Raising a lower bound with T1 and T2 operators, a few at a time: 7 electrons in 5 orbitals of the radical [CH2]N=N

The radical CH₃N₂ (SMILES [CH2]N=N, with its heavy atoms numbered from the left). Bond lengths in Å: N2–N3 1.25; N3–H6 1.02. We keep 7 electrons in 5 localized ROHF/def2-SVP orbitals of the doublet, and freeze the other 16. Filled in the mean field: 1 = σ(N3–H6), 2 = sp(N3), 3 = π(N2–N3). Half filled: 4 = π*(N2–N3). Empty: 5 = σ*(N3–H6).

Let a_p and b_p remove an up and a down electron from orbital p, and E_pq = a_p†a_q + b_p†b_q. Then H = Σ h_pq E_pq + ½ Σ (pq|rs) (E_pq E_rs − δ_qr E_ps) is defined by these rounded integrals, with h_pq = h_qp and (pq|rs) = (qp|rs) = (rs|pq). Any others are set to zero. That can drop small repulsion integrals. With that and the rounding, this H is only a model of the active space. Energies are in millihartree.
h11 = −3770, h22 = −3500, h33 = −2981, h44 = −3086, h55 = −2645, h12 = −181, h13 = −8, h14 = 15, h15 = −519, h23 = 89, h24 = −42, h25 = −29, h34 = 304, h35 = −59, h45 = 58
(11|11) = 775, (11|22) = 506, (11|33) = 356, (11|44) = 491, (11|55) = 676, (22|22) = 729, (22|33) = 372, (22|44) = 518, (22|55) = 484, (33|33) = 602, (33|44) = 440, (33|55) = 332, (44|44) = 518, (44|55) = 451, (55|55) = 657
(12|12) = 29, (14|14) = 42, (15|15) = 163, (23|23) = 13, (24|24) = 55, (25|25) = 30, (34|34) = 102, (45|45) = 24
(11|12) = 25, (11|14) = −23, (11|15) = 60, (11|25) = 39, (11|34) = −90, (11|45) = 11, (22|12) = 30, (22|15) = 133, (22|23) = −12, (22|24) = 20, (22|34) = −98, (22|35) = 26, (22|45) = −24, (33|12) = −13, (33|15) = 60, (33|25) = −13, (33|34) = 89, (33|45) = −18, (44|12) = 15, (44|14) = 11, (44|15) = 110, (44|23) = −12, (44|24) = 22, (44|34) = −58, (44|45) = −13, (55|12) = 16, (55|14) = −28, (55|15) = 18, (55|25) = 32, (55|34) = −79, (55|45) = 10
(12|15) = 15, (12|25) = 22, (12|34) = −12, (13|14) = −17, (13|45) = −10, (14|15) = 15, (14|24) = 24, (14|45) = 19, (15|34) = −35, (15|45) = −23, (23|24) = −22, (24|34) = −18, (24|45) = 12, (34|35) = −10

E₀ is the lowest energy of this finite-basis H for 7 electrons with total spin 1/2. ⟨H⟩ is linear in the moments γ_pq = ⟨E_pq⟩ and Γ(pq|rs) = ⟨E_pq E_rs⟩ − δ_qr γ_ps, the spin-free one- and two-electron reduced density matrices (RDMs). As H is real, we can take the state to be real, with γ_pq = γ_qp and Γ(pq|rs) = Γ(rs|pq) = Γ(qp|sr). Minimizing ⟨H⟩ over all values of the moments that meet a chosen set of necessary conditions is a semidefinite program, and gives a lower bound (the variational 2-RDM method, or bootstrap).

Our operators are the excitations E_pq, the triplet excitations M_pq = √6 b_p†a_q, the singlet pairs S_pq = b_q a_p + b_p a_q, the triplet pairs T_pq = √6 a_q a_p, the hole pairs S† and T†, and c_p = √2 a_p and c†. The square roots only clear fractions. Averaging a state over all directions of its spin leaves γ and Γ unchanged, so we always do so, for trial states too. Then γ and Γ determine the averages of our operators' products, through ⟨a_p†a_q⟩ = γ_pq/2, ⟨a_p†b_r†b_s a_q⟩ = [2Γ(pq|rs) + Γ(ps|rq)]/6 and ⟨a_p†a_r†a_s a_q⟩ = [Γ(pq|rs) − Γ(ps|rq)]/6, and the same with a and b exchanged.

The N-representability conditions that we impose are:
- Sum rules, two for the number of electrons and one for the total spin: Σ γ_pp = 7, Σ_r Γ(pq|rr) = 6γ_pq and Σ Γ(pq|qp) = −12.
- The square O†O has ⟨O†O⟩ ≥ 0 for every real combination O of the operators in a chosen basis, so that their moment matrix ⟨A†B⟩ is positive semidefinite. It has a block for each type of operator, and the constant 1 counts as type E. Complete blocks give the P (S, T), Q (S†, T†) and G (E, M) conditions.

For a cubic operator O, the three-body terms cancel in the anticommutator {O†, O} = O†O + OO†, which we take as its square. So ⟨{O†, O}⟩ ≥ 0 is one more condition on the same moments (Erdahl). Cubic operators in the basis get blocks of their own, with entries ⟨{A†, B}⟩. The blocks Ec and Ma hold the products E_pq c_r (spin 1/2) and M_pq a_r (spin 3/2), and if complete they give the T2 condition. Sc and Ta hold S_pq c_r (spin 1/2) and T_pq a_r (spin 3/2), and give T1. Not all are independent, as S_pq c_r + S_qr c_p + S_rp c_q = 0. As in the T2′ condition, block Ec can also take linear operators L′ and L″, through ⟨(O + L′)†(O + L′) + (O + L″)(O + L″)†⟩ ≥ 0.

This H is small enough to diagonalize, so we do that first. To make a trial state, we take the main kets of the exact lowest state, and optimize and round their amplitudes. This trial state, which we don't normalize, gives an upper bound. In its kets, pq creates the singlet pair a_p†b_q† + a_q†b_p†, pp creates a_p†b_p†, and a lone p creates a_p†.
ψ = 1000|11 22 33 4⟩ − 87|22 33 55 4⟩ − 24|15 22 44 3⟩ + 23|22 33 45 1⟩ − 17|11 33 55 4⟩ − 17|22 33 55 1⟩ + 16|22 33 44 1⟩ + 14|11 22 33 5⟩ − 11|11 33 44 2⟩ + 11|22 33 44 5⟩ + 10|11 22 35 4⟩ − 9|11 22 44 5⟩ − 9|12 33 55 4⟩ + 7|11 33 45 2⟩ − 4|11 24 33 5⟩ + 3|11 25 44 3⟩ + 3|12 33 44 5⟩ + 3|15 22 33 4⟩ + |11 23 55 4⟩ − |13 22 55 4⟩
Its energy is U ≈ −13949.278, and its correlation energy, counted from its first ket, is 18.3. The orbitals hold 1.98, 2.00, 2.00, 1.00 and 0.02 electrons. By the gap we mean U minus the lower bound, and by a gain or loss a rise or fall of the lower bound. We also use E₀ to judge our progress and decide when to stop.

We start with every linear and quadratic operator in the basis. The bound is then −13950.668.

At each step we look for single operators or small groups that would rule out the current minimizer, and shortlist them, mainly by cheap estimates that use ψ. We try each candidate by solving again, and keep the one that raises the bound most per operator. Those that we show or work through are picked afterwards: the winner, and a sample that favours large gains and violations. Choices are made before rounding, and ties or very near ties are broken arbitrarily. Gains, losses and computed bounds follow from the rounded gaps, so a very small gain or loss shows as zero. Moments, matrix entries, weights and other diagnostics are each rounded from unrounded values, so they can disagree in the last digits, or show as zero when small. Numbers are computed in floating point unless they are called proved. Proved bounds are rounded outwards, and the windows between them come from the printed numbers, as do percentages. By the minimizer we mean the optimal moments, taken near their analytic centre if they aren't unique.

The dual solution is a certificate: it writes ⟨H⟩ as the bound plus nonnegative terms, such as weighted squares. A term's slack is its value in ψ, so the slacks add up to the gap and show where the bound, or ψ, falls short. In a tight certificate, an operator's square can therefore have a large weight only if the operator nearly annihilates ψ. A certificate's split into squares isn't unique, so squares that we quote in different places can come from different splits. If a square averages to −v at the minimizer, forcing it up to zero should raise the bound by about kv²/2, where k is its stiffness. A new operator often gains more than that, since it allows other squares too. One extra solve gives the stiffness of every square: 1/k = gᵀ(∇²Φ)⁻¹g, where g is the gradient of that average with respect to the independent moments, and Φ = −μ Σ log det is the interior-point solver's barrier, summed over the blocks and scalar inequalities, at the central path's point with μ = gap/200.

Step 1. The gap is 1.390. We try 22 candidates, and show 8.
Terms with most slack, taking at most one from each block: the square of S14† + 0.75 S35† + 0.68 S24† − 0.58 S13† + … with weight 43 has 0.24; the square of T15† + 0.23 T25† + 0.15 T35† + 0.14 T24† + … with weight 107 has 0.23.
(a) The minimizer has γ55 = 0.0205 (0.0193 in ψ). For A = S14c5,
⟨{A†, A}⟩ = 4 − 2γ11 − 2γ44 − 2γ55 + 2Γ(11|44) + Γ(11|55) + 2Γ(14|41) + Γ(44|55) = −0.0013
So O = A has ⟨{O†, O}⟩ = −0.0013, against 0.0038 in ψ.
Adding S14c5 would give the enlarged matrix the lowest eigenvalue −0.0013, whose eigenvector's square has stiffness 5000, which suggests a gain of 0.004. It gains 0.005.
(b) The minimizer has Γ(45|45) = −0.0033 (−0.0005 in ψ; coefficient 24 in ⟨H⟩, counting every term with this moment) and γ55 = 0.0205 (0.0193 in ψ). For A = S55c1, B = S44c1 and C = S22c1,
⟨{A†, A}⟩ = 8 − 4γ11 − 8γ55 + 4Γ(11|55) + 4Γ(55|55) = 0.0058
⟨{A†, B}⟩ = 4Γ(45|45) = −0.0132, ⟨{B†, B}⟩ = 8 − 4γ11 − 8γ44 + 4Γ(11|44) + 4Γ(44|44) = 0.019
⟨{A†, C}⟩ = 4Γ(25|25) = −0.20, ⟨{B†, C}⟩ = 4Γ(24|24) = 0.00, ⟨{C†, C}⟩ = 8 − 4γ11 − 8γ22 + 4Γ(11|22) + 4Γ(22|22) = 7.91
So O = A + 0.5B + 0.02C has ⟨{O†, O}⟩ = −0.0075, against 0.0029 in ψ.
Adding S22c1, S44c1 and S55c1 would give eigenvalue −0.0062 and stiffness 3100, so we expect 0.060. They gain 0.037, though none of them helps alone.
(c) The minimizer has Γ(14|45) = −0.057 (−0.029 in ψ; coefficient 38 in ⟨H⟩). For A = S14c5, B = S45c1, C = S11c4 and D = S55c4,
⟨{A†, A}⟩ = 4 − 2γ11 − 2γ44 − 2γ55 + 2Γ(11|44) + Γ(11|55) + 2Γ(14|41) + Γ(44|55) = −0.001
⟨{A†, B}⟩ = −2 + γ11 + γ44 + γ55 − Γ(11|44) − Γ(14|41) + Γ(15|51) − Γ(44|55) − Γ(45|54) = 0.001, ⟨{B†, B}⟩ = 4 − 2γ11 − 2γ44 − 2γ55 + Γ(11|44) + Γ(11|55) + 2Γ(44|55) + 2Γ(45|54) = 0.004
⟨{A†, C}⟩ = 2γ15 − 2Γ(11|15) + 2Γ(14|45) = −0.11, ⟨{B†, C}⟩ = 2γ15 − 2Γ(11|15) − 2Γ(14|45) − 2Γ(15|44) = 0.15, ⟨{C†, C}⟩ = 8 − 8γ11 − 4γ44 + 4Γ(11|11) + 4Γ(11|44) = 4.00
⟨{A†, D}⟩ = 2γ15 − 2Γ(14|45) − 2Γ(15|44) − 2Γ(15|55) = 0.11, ⟨{B†, D}⟩ = 2γ15 + 2Γ(14|45) − 2Γ(15|55) = −0.15, ⟨{C†, D}⟩ = 4Γ(15|15) = −0.71, ⟨{D†, D}⟩ = 8 − 4γ44 − 8γ55 + 4Γ(44|55) + 4Γ(55|55) = 3.99
So O = A − 0.9B + 0.05C − 0.05D has ⟨{O†, O}⟩ = −0.025, against 0.0084 in ψ.
Adding S11c4, S14c5, S45c1 and S55c4 would give eigenvalue −0.013 and stiffness 4900, so we expect 0.41. They gain 0.358.
Gains from other candidates: E41c1, E41c5, E45c1 and E45c5 → 0.350; E41c5 → 0.004; E41c5, E45c1 and E45c5 → 0.182; M14a5, M44a5, M51a5 and M54a5 → 0.140; M44a5 and M51a5 → 0.095.
We keep S11c4, S14c5, S45c1 and S55c4. To see why S45c1 and S11c4 go together, note that S45c1|22 33 45 1⟩ = S11c4|11 22 33 4⟩ and S45c1|15 22 33 4⟩ = −0.5 S11c4|11 22 33 4⟩. In ψ, |22 33 45 1⟩, |15 22 33 4⟩ and |11 22 33 4⟩ have amplitudes 23, 3 and 1000, so they cancel in S45c1 − 0.021 S11c4. Its square averages to 0.0045 in ψ, against 0.0066 for S45c1 alone. The new certificate has S11c4 in the square of S14c5 − 0.87 S45c1 + 0.04 S11c4 − 0.04 S55c4, with weight 26, and its cross terms with S11c4 supply 7.8 of the coefficient 38 of Γ(14|45) in ⟨H⟩.

Step 2. The gap is 1.032. We try 38 candidates, and show 8.
Terms with most slack: the square of T15† + 0.22 T35† − 0.13 T13† + 0.12 T24† + … with weight 94 has 0.17; the square of S14c5 − 0.87 S45c1 + 0.04 S11c4 − 0.04 S55c4 with weight 26 has 0.14.
The minimizer has Γ(44|55) = 0.023 (0.020 in ψ) and Γ(55|55) = 0.0182 (0.0164 in ψ). For A = M41a5 and B = M51a5,
⟨{A†, A}⟩ = 3γ44 − 2Γ(11|44) + Γ(11|55) − Γ(14|41) − Γ(15|51) − 2Γ(44|55) − Γ(45|54) = 0.0019
⟨{A†, B}⟩ = 3γ45 − 2Γ(11|45) − Γ(14|51) − 3Γ(45|55) = 0.0038, ⟨{B†, B}⟩ = 3γ55 − Γ(11|55) − 2Γ(15|51) − 3Γ(55|55) = 0.0040
So O = A − 0.8B has ⟨{O†, O}⟩ = −0.0016, against 0.0041 in ψ.
Adding M41a5 and M51a5 would give eigenvalue −0.0010 and stiffness 8700, so we expect 0.004. They gain 0.005, though neither helps alone.
Other candidates:
add | lowest eigenvector of the enlarged matrix | eigenvalue −v | eigenvector's square in ψ | k | kv²/2 | gain
S12c5, S24c1 | 0.7 S45c1 − 0.6 S14c5 + 0.4 S12c5 + 0.03 S24c1 + … | −0.0035 | 0.0028 | 11000 | 0.067 | 0.109
S14c2 | 0.7 S45c1 − 0.7 S14c5 − 0.03 S11c4 − 0.012 S14c2 + … | −0.00029 | 0.0031 | 190000 | 0.008 | 0.012
S14c3 | 0.8 S14c5 − 0.6 S45c1 + 0.03 S11c4 − 0.01 S14c3 + … | −0.00021 | 0.0028 | 240000 | 0.005 | 0.009
S24c1 | 0.8 S45c1 − 0.6 S14c5 + 0.03 S24c1 − 0.03 S11c4 + … | −0.0022 | 0.0027 | 21000 | 0.051 | 0.080
S24c1, S44c5 | 0.7 S14c5 − 0.7 S45c1 − 0.3 S44c5 + 0.03 S11c4 + … | −0.0034 | 0.0034 | 14000 | 0.081 | 0.129
S24c5 | 0.8 S14c5 − 0.6 S45c1 − 0.1 S24c5 + 0.03 S11c4 + … | −0.00036 | 0.0027 | 100000 | 0.006 | 0.011
S25c1 | 0.8 S14c5 − 0.6 S45c1 + 0.3 S25c1 + 0.03 S11c4 + … | −0.00034 | 0.0035 | 25000 | 0.001 | 0.004
We keep S24c1, which takes three electrons from σ(N3–H6), sp(N3) and π*(N2–N3). The new certificate has S24c1 in the square of S14c5 − 0.91 S45c1 − 0.04 S55c4 − 0.03 S24c1 + …, with weight 31, and its cross terms with S24c1 supply 5.5 of the coefficient 24 of Γ(24|45) in ⟨H⟩.

Step 3. The gap is 0.952. We try 40 candidates, and show 10.
(a) The minimizer has γ55 = 0.0205 (0.0193 in ψ). For A = S14c5, B = S44c5, C = S11c4 and D = S55c4,
⟨{A†, A}⟩ = 4 − 2γ11 − 2γ44 − 2γ55 + 2Γ(11|44) + Γ(11|55) + 2Γ(14|41) + Γ(44|55) = 0.00443
⟨{A†, B}⟩ = −4γ14 + 4Γ(14|44) + 2Γ(14|55) = 0.00526, ⟨{B†, B}⟩ = 8 − 8γ44 − 4γ55 + 4Γ(44|44) + 4Γ(44|55) = 0.0150
⟨{A†, C}⟩ = 2γ15 − 2Γ(11|15) + 2Γ(14|45) = −0.0820, ⟨{B†, C}⟩ = −4Γ(14|15) = 0.048, ⟨{C†, C}⟩ = 8 − 8γ11 − 4γ44 + 4Γ(11|11) + 4Γ(11|44) = 3.99
⟨{A†, D}⟩ = 2γ15 − 2Γ(14|45) − 2Γ(15|44) − 2Γ(15|55) = 0.081, ⟨{B†, D}⟩ = 4γ45 − 4Γ(44|45) − 4Γ(45|55) = 0.054, ⟨{C†, D}⟩ = 4Γ(15|15) = −0.69, ⟨{D†, D}⟩ = 8 − 4γ44 − 8γ55 + 4Γ(44|55) + 4Γ(55|55) = 3.99
So O = A − 0.4B + 0.02C − 0.01D has ⟨{O†, O}⟩ = −0.00034, against 0.0037 in ψ.
Adding S44c5 would give eigenvalue −0.0018 and stiffness 14000, so we expect 0.023. It gains 0.049.
(b) The minimizer has Γ(44|55) = 0.024 (0.020 in ψ) and γ45 = 0.0156 (0.0146 in ψ; coefficient 116 in ⟨H⟩). For A = M41a5 and B = M51a5,
⟨{A†, A}⟩ = 3γ44 − 2Γ(11|44) + Γ(11|55) − Γ(14|41) − Γ(15|51) − 2Γ(44|55) − Γ(45|54) = 0.0013
⟨{A†, B}⟩ = 3γ45 − 2Γ(11|45) − Γ(14|51) − 3Γ(45|55) = 0.0037, ⟨{B†, B}⟩ = 3γ55 − Γ(11|55) − 2Γ(15|51) − 3Γ(55|55) = 0.0043
So O = A − 0.7B has ⟨{O†, O}⟩ = −0.0018, against 0.0037 in ψ.
Adding M41a5 and M51a5 would give eigenvalue −0.0012 and stiffness 9500, so we expect 0.007. They gain 0.010, though neither helps alone.
Gains from other candidates: S11c5 → 0.009; S12c5 → 0.029; S12c5 and S44c5 → 0.078; S13c5 → 0.033; S14c3 → 0.011; S15c2 → 0.004; S22c1 and S55c1 → 0.057; S55c1 → 0.001.
We keep S44c5, which takes three electrons from π*(N2–N3) and σ*(N3–H6). The new certificate has S44c5 in the square of S14c5 − 0.93 S45c1 − 0.22 S44c5 + 0.04 S11c4 + …, with weight 32, and its cross terms with S44c5 supply −27 of the coefficient −56 of Γ(14|55) in ⟨H⟩.

Step 4. The gap is 0.903. We try 38 candidates, and show 4.
Gains from some candidates: M41a5 and M51a5 → 0.005; S25c1 → 0.026; S34c1 → 0.039; S44c3 → 0.008.
A larger group can help where its members can't. So when progress is slow, we may also add many of a block's operators at once, and repeatedly drop those that the certificate needs least. Of the groups along the way that are small enough for one step (never over 14) and keep over 15% of the gain that the pruning starts with, we take the one that gains most per operator. Blocks that are hardly violated or lack fewer than four operators are left out. A dash means that the operators added gain too little to be worth pruning, or that pruning left no such group. In block Ec the pruning starts from only 64 of the missing operators.
block | lowest eigenvalue if complete | missing operators | gain from all | group left by pruning | its gain | per operator
Ec | −0.0091 | 135 | 0.873 | E11c1, E21c5, E25c1, E25c2, E41c1, E41c5, E44c5, E45c1, E45c5, E51c1, E51c2, E52c1, E54c5, E55c5 | 0.138 | 0.010
Ma | −0.0042 | 50 | 0.352 | M11a4, M11a5, M14a5, M21a5, M24a5, M41a4, M41a5, M44a5, M51a2, M51a4, M51a5, M54a5 | 0.170 | 0.014
Sc | −0.0065 | 44 | 0.370 | S11c2, S11c3, S11c5, S22c1, S22c5, S34c1, S45c2, S55c1, S55c2 | 0.226 | 0.025
We keep S34c1, which takes three electrons from σ(N3–H6), π(N2–N3) and π*(N2–N3).

Step 5. The gap is 0.864. We try 39 candidates, and show 7.
Slack in each block or other part of the certificate, leaving out any that rounds to zero: E 0.26, M 0.06, S 0.02, S† 0.19, T† 0.20, Sc 0.13.
(a) The minimizer has Γ(11|34) = 0.009 (−0.001 in ψ; coefficient −180 in ⟨H⟩) and Γ(44|55) = 0.024 (0.020 in ψ). For A = M41a5, B = M51a5 and C = M31a5,
⟨{A†, A}⟩ = 3γ44 − 2Γ(11|44) + Γ(11|55) − Γ(14|41) − Γ(15|51) − 2Γ(44|55) − Γ(45|54) = 0.0013
⟨{A†, B}⟩ = 3γ45 − 2Γ(11|45) − Γ(14|51) − 3Γ(45|55) = 0.0042, ⟨{B†, B}⟩ = 3γ55 − Γ(11|55) − 2Γ(15|51) − 3Γ(55|55) = 0.005
⟨{A†, C}⟩ = 3γ34 − 2Γ(11|34) − Γ(13|41) − 2Γ(34|55) − Γ(35|54) = −0.0015, ⟨{B†, C}⟩ = 3γ35 − 2Γ(11|35) − Γ(13|51) − 3Γ(35|55) = −0.0001, ⟨{C†, C}⟩ = 3γ33 − 2Γ(11|33) + Γ(11|55) − Γ(13|31) − Γ(15|51) − 2Γ(33|55) − Γ(35|53) = 0.002
So O = A − 0.6B + 0.4C has ⟨{O†, O}⟩ = −0.0028, against 0.0037 in ψ.
Adding M31a5, M41a5 and M51a5 would give eigenvalue −0.0018 and stiffness 11000, so we expect 0.018. They gain 0.020, though none of them helps alone.
(b) The minimizer has Γ(11|24) = 0.027 (0.021 in ψ; coefficient 0 in ⟨H⟩). For A = S14c5, B = S12c5, C = S11c4 and D = S55c4,
⟨{A†, A}⟩ = 4 − 2γ11 − 2γ44 − 2γ55 + 2Γ(11|44) + Γ(11|55) + 2Γ(14|41) + Γ(44|55) = 0.00492
⟨{A†, B}⟩ = −2γ24 + 2Γ(11|24) + 2Γ(12|41) + Γ(24|55) = 0.00272, ⟨{B†, B}⟩ = 4 − 2γ11 − 2γ22 − 2γ55 + 2Γ(11|22) + Γ(11|55) + 2Γ(12|21) + Γ(22|55) = 0.00333
⟨{A†, C}⟩ = 2γ15 − 2Γ(11|15) + 2Γ(14|45) = −0.0811, ⟨{B†, C}⟩ = 2Γ(12|45) = 0.003, ⟨{C†, C}⟩ = 8 − 8γ11 − 4γ44 + 4Γ(11|11) + 4Γ(11|44) = 3.99
⟨{A†, D}⟩ = 2γ15 − 2Γ(14|45) − 2Γ(15|44) − 2Γ(15|55) = 0.0801, ⟨{B†, D}⟩ = −2Γ(14|25) − 2Γ(15|24) = −0.011, ⟨{C†, D}⟩ = 4Γ(15|15) = −0.69, ⟨{D†, D}⟩ = 8 − 4γ44 − 8γ55 + 4Γ(44|55) + 4Γ(55|55) = 3.99
So O = A − 0.8B + 0.02C − 0.02D has ⟨{O†, O}⟩ = −0.00045, against 0.0057 in ψ.
Adding S12c5 would give eigenvalue −0.0029 and stiffness 6400, so we expect 0.027. It gains 0.035.
Gains from other candidates: M41a5 and M51a5 → 0.012; S13c5 → 0.025; S15c3 → 0.002; S25c1 → 0.027; S44c1 → 0.003.
We keep S12c5, which takes three electrons from σ(N3–H6), sp(N3) and σ*(N3–H6). Since S12c5 takes an electron from the nearly empty σ*(N3–H6), and its adjoint puts an electron into the nearly full sp(N3), both nearly annihilate ψ, and its square averages to only 0.0045 there. The new certificate has S12c5 in the square of S14c5 − 0.96 S45c1 − 0.33 S44c5 − 0.16 S12c5 + …, with weight 31, and its cross terms with S12c5 supply 13 of the coefficient 48 of Γ(14|24) in ⟨H⟩.

Step 6. The gap is 0.829. We try 37 candidates, and show 10.
(a) The minimizer has γ55 = 0.0203 (0.0193 in ψ) and Γ(25|25) = −0.053 (−0.034 in ψ; coefficient 30 in ⟨H⟩). For A = S55c1, B = S44c1 and C = S22c1,
⟨{A†, A}⟩ = 8 − 4γ11 − 8γ55 + 4Γ(11|55) + 4Γ(55|55) = 0.0055
⟨{A†, B}⟩ = 4Γ(45|45) = −0.0067, ⟨{B†, B}⟩ = 8 − 4γ11 − 8γ44 + 4Γ(11|44) + 4Γ(44|44) = 0.017
⟨{A†, C}⟩ = 4Γ(25|25) = −0.213, ⟨{B†, C}⟩ = 4Γ(24|24) = 0.00, ⟨{C†, C}⟩ = 8 − 4γ11 − 8γ22 + 4Γ(11|22) + 4Γ(22|22) = 7.92
So O = A + 0.3B + 0.03C has ⟨{O†, O}⟩ = −0.0026, against 0.0036 in ψ.
Adding S22c1, S44c1 and S55c1 would give eigenvalue −0.0041 and stiffness 10000, so we expect 0.084. They gain 0.087, and separately they gain 0.000, 0.003 and 0.006.
(b) The minimizer has Γ(44|55) = 0.024 (0.020 in ψ) and γ45 = 0.0153 (0.0146 in ψ; coefficient 116 in ⟨H⟩). For A = M41a5 and B = M51a5,
⟨{A†, A}⟩ = 3γ44 − 2Γ(11|44) + Γ(11|55) − Γ(14|41) − Γ(15|51) − 2Γ(44|55) − Γ(45|54) = 0.0014
⟨{A†, B}⟩ = 3γ45 − 2Γ(11|45) − Γ(14|51) − 3Γ(45|55) = 0.0044, ⟨{B†, B}⟩ = 3γ55 − Γ(11|55) − 2Γ(15|51) − 3Γ(55|55) = 0.0048
So O = A − 0.7B has ⟨{O†, O}⟩ = −0.0024, against 0.0037 in ψ.
Adding M41a5 and M51a5 would give eigenvalue −0.0016 and stiffness 8000, so we expect 0.010. They gain 0.012, though neither helps alone.
Gains from other candidates: S13c5 → 0.021; S15c3 → 0.004; S22c1 and S55c1 → 0.051; S24c5 → 0.015; S33c1 → 0.018; S35c1 → 0.004; S45c2 → 0.023; S55c1 → 0.006.
We keep S22c1, S44c1 and S55c1. Note that S55c1|11 33 55 4⟩ = S22c1|11 22 33 4⟩. These kets have amplitudes −17 and 1000 in ψ, so they cancel in S55c1 + 0.017 S22c1. Its square averages to 0.0028 in ψ, against 0.0051 for S55c1 alone. The new certificate has S22c1 in the square of S55c1 − 0.16 S14c5 − 0.09 S45c1 + 0.03 S22c1 + …, with weight 31, and its cross terms with S22c1 supply 6.1 of the coefficient 30 of Γ(25|25) in ⟨H⟩.

Step 7. The gap is 0.742. We try 36 candidates, and show 7.
Terms with most slack: the square of S14c5 − 0.96 S45c1 − 0.31 S44c5 − 0.18 S55c1 + … with weight 33 has 0.13; the square of E15 − 0.88 E21 − 0.63 E11 + 0.9 + … with weight 117 has 0.12.
add | eigenvector | −v | in ψ | k | kv²/2 | gain
M41a5, M51a5 | 0.8 M41a5 − 0.6 M51a5 | −0.00081 | 0.0025 | 16000 | 0.005 | 0.005
S11c2 | S55c1 − 0.2 S14c5 − 0.1 S12c5 + 0.01 S11c2 + … | −0.00080 | 0.00071 | 130000 | 0.042 | 0.026
S11c5 | 0.6 S45c1 − 0.6 S14c5 − 0.4 S55c1 − 0.3 S11c5 + … | −0.00043 | 0.0020 | 35000 | 0.003 | 0.008
S13c4 | 0.7 S14c5 − 0.6 S45c1 − 0.2 S44c5 + 0.009 S13c4 + … | −0.00011 | 0.0018 | 660000 | 0.004 | 0.007
S15c2 | 0.7 S55c1 − 0.4 S12c5 − 0.4 S15c2 − 0.4 S45c1 + … | −0.00093 | 0.0013 | 31000 | 0.013 | 0.019
S25c1 | 0.7 S55c1 + 0.5 S25c1 − 0.4 S45c1 + 0.2 S14c5 + … | −0.0012 | 0.0018 | 15000 | 0.011 | 0.019
S45c2 | 0.7 S14c5 − 0.7 S45c1 − 0.2 S44c5 + 0.2 S45c2 + … | −0.00057 | 0.0016 | 180000 | 0.029 | 0.031
We keep S45c2, which takes three electrons from sp(N3), π*(N2–N3) and σ*(N3–H6). Since S45c2 takes an electron from the nearly empty σ*(N3–H6), and its adjoint puts an electron into the nearly full sp(N3), both nearly annihilate ψ, and its square averages to only 0.022 there. The new certificate has S45c2 in the square of S14c5 − 0.98 S45c1 − 0.32 S44c5 + 0.19 S45c2 + …, with weight 33, and its cross terms with S45c2 supply 7.9 of the coefficient 44 of Γ(24|44) in ⟨H⟩.

Step 8. The gap is 0.711. We try 39 candidates, and show 7.
Gains from some candidates: M41a5 and M51a5 → 0.009; S11c2 → 0.021; S15c2 → 0.018; S22c4 → 0.003; S25c1 → 0.018; S33c1 → 0.021; S44c3 → 0.003.
We again add many operators at once and prune them. In block Ec the pruning starts from only 64 of the missing operators.
block | lowest eigenvalue if complete | missing operators | gain from all | group left by pruning | its gain | per operator
Ec | −0.0049 | 135 | 0.681 | E21c5, E25c1, E25c2, E34c5, E43c5, E44c5, E51c1, E51c2, E51c5, E52c1, E54c5, E55c1, E55c4, E55c5 | 0.081 | 0.0058
Ma | −0.0040 | 50 | 0.242 | M11a4, M11a5, M14a5, M44a5, M51a4, M51a5, M54a5 | 0.084 | 0.012
Sc | −0.0027 | 38 | 0.178 | S11c2, S11c3, S11c5, S22c5, S33c1, S55c2 | 0.103 | 0.017
We keep S11c2, which takes three electrons from σ(N3–H6) and sp(N3).

Step 9. The gap is 0.690. We try 41 candidates, and show 8.
add | eigenvector | −v | in ψ | k | kv²/2 | gain
M11a3, M41a5, M51a5 | 0.8 M41a5 − 0.6 M51a5 − 0.1 M11a3 | −0.0013 | 0.0024 | 17000 | 0.014 | 0.016
M41a5, M51a5 | 0.8 M41a5 − 0.6 M51a5 | −0.0012 | 0.0025 | 16000 | 0.012 | 0.012
S13c4 | 0.7 S14c5 − 0.6 S45c1 − 0.2 S44c5 + 0.009 S13c4 + … | −0.00011 | 0.0015 | 790000 | 0.005 | 0.007
S13c5 | 0.7 S45c1 − 0.5 S14c5 + 0.4 S13c5 + 0.2 S44c5 + … | −0.00080 | 0.0019 | 22000 | 0.007 | 0.015
S22c4 | 0.7 S45c1 − 0.6 S14c5 + 0.2 S44c5 + 0.003 S22c4 + … | −0.000038 | 0.0016 | 870000 | 0.001 | 0.003
S25c1 | 0.6 S55c1 + 0.5 S25c1 − 0.4 S45c1 + 0.3 S14c5 + … | −0.0010 | 0.0017 | 15000 | 0.008 | 0.014
S33c1 | 0.7 S45c1 − 0.7 S14c5 + 0.2 S44c5 − 0.007 S33c1 + … | −0.00034 | 0.0015 | 340000 | 0.020 | 0.021
S33c4 | 0.7 S45c1 − 0.6 S14c5 + 0.2 S44c5 + 0.003 S33c4 + … | −0.000036 | 0.0015 | 720000 | <0.001 | 0.002
We keep S33c1, which takes three electrons from σ(N3–H6) and π(N2–N3).

Step 10. The gap is 0.669. We try 46 candidates, and show 6.
Gains from some candidates: M41a5 and M51a5 → 0.014; M44a5 and M51a5 → 0.001; S11c5, S22c5 and S55c3 → 0.034; S13c5 → 0.012; S15c2 → 0.014; S25c1 → 0.014.
We again add many operators at once and prune them. In block Ec the pruning starts from only 64 of the missing operators.
block | lowest eigenvalue if complete | missing operators | gain from all | group left by pruning | its gain | per operator
Ec | −0.0047 | 135 | 0.639 | E21c5, E25c1, E25c2, E34c5, E43c5, E44c5, E51c1, E51c2, E51c5, E52c1, E54c5, E55c1, E55c4, E55c5 | 0.088 | 0.0063
Ma | −0.0045 | 50 | 0.259 | M11a4, M11a5, M14a5, M44a5, M51a5, M54a5 | 0.099 | 0.017
Sc | −0.0024 | 36 | 0.136 | S11c3, S11c5, S22c5, S55c2 | 0.061 | 0.015
We keep M11a4, M11a5, M14a5, M44a5, M51a5 and M54a5.

In tables, O combines the new operators, and perhaps some already in the basis, so that its square has a negative average at the minimizer.

Steps 11 to 14, showing only what we keep:
step | gap | add | O | ⟨{O†, O}⟩ | in ψ | gain
11 | 0.570 | S55c2 | S55c1 + 0.54 S55c2 + 0.06 S11c2 + 0.03 S22c1 + 0.02 S11c4 | −0.0012 | 0.0017 | 0.044
12 | 0.526 | M51a3 | M51a5 + 0.41 M11a5 − 0.4 M11a4 − 0.03 M14a5 − 0.03 M44a5 − 0.018 M51a3 | −0.00035 | 0.0031 | 0.027
13 | 0.499 | S15c2 | (no short one found with round coefficients and a sizeable violation) | – | – | 0.014
14 | 0.485 | S13c5 | S45c1 − 0.7 S14c5 + 0.64 S13c5 + 0.04 S24c1 + 0.04 S55c4 − 0.03 S11c4 | −0.00023 | 0.0043 | 0.014

At step 13 we also tried adding many operators at once and pruning them, but got no better small group. With 24 operators added, the bound is −13949.749 and the gap is 0.471. We stop here to keep the program small.

To judge what completing one block would gain, we can add up kv²/2 over the negative eigenvectors that it would have at the last minimizer:
block | lowest eigenvalue | Σ kv²/2 | gain
Ec | −0.0032 | 0.79 | 0.441
Ma | −0.0015 | 0.10 | 0.124
Sc | −0.0011 | 0.010 | 0.041
Ta | 0.0015 | 0 | 0.000
Completing every cubic block would leave a gap of 0.030.

To see which of the first 13 choices still matter, we take each out of the final basis in turn:
operators | gain when added | loss if removed now
S11c4, S14c5, S45c1, S55c4 | 0.358 | 0.393
S24c1 | 0.080 | 0.155
S44c5 | 0.049 | 0.032
S34c1 | 0.039 | 0.029
S12c5 | 0.035 | 0.014
S22c1, S44c1, S55c1 | 0.087 | 0.247
S45c2 | 0.031 | 0.020
S11c2 | 0.021 | 0.091
S33c1 | 0.021 | 0.027
M11a4, M11a5, M14a5, M44a5, M51a5, M54a5 | 0.099 | 0.161
S55c2 | 0.044 | 0.059
M51a3 | 0.027 | 0.028
S15c2 | 0.014 | 0.015

The sum-of-squares certificate for the conditions that we chose, rounded to rational numbers and verified in exact arithmetic, proves E₀ ≥ −13949.749. These are some of its main squares:
weight | operator | slack
493 | E15 + 0.14 E31 − 0.13 E34 + 0.15 + … | 0.061
124 | S11† − 0.22 S35† − 0.14 S25† + 0.12 S22† + … | 0.001
55 | M15 + 0.96 M25 − 0.26 M35 − 0.16 M21 + … | 0.024
86 | S55c1 − 0.22 S14c5 + 0.2 S55c2 − 0.13 S12c5 + … | 0.034
50 | M51a5 + 0.65 M54a5 − 0.58 M11a4 + 0.35 M11a5 + … | 0.112
32 | S45c1 − 0.84 S14c5 + 0.24 S44c5 + 0.16 S12c5 + … | 0.075

With the trial state, we have proved −13949.749 ≤ E₀ ≤ −13949.277, a window of 0.472, or 2.6% of ψ's correlation energy. Our earlier diagonalization gave E₀ ≈ −13949.304, so the lower bound is off by 0.445 and the upper by 0.027.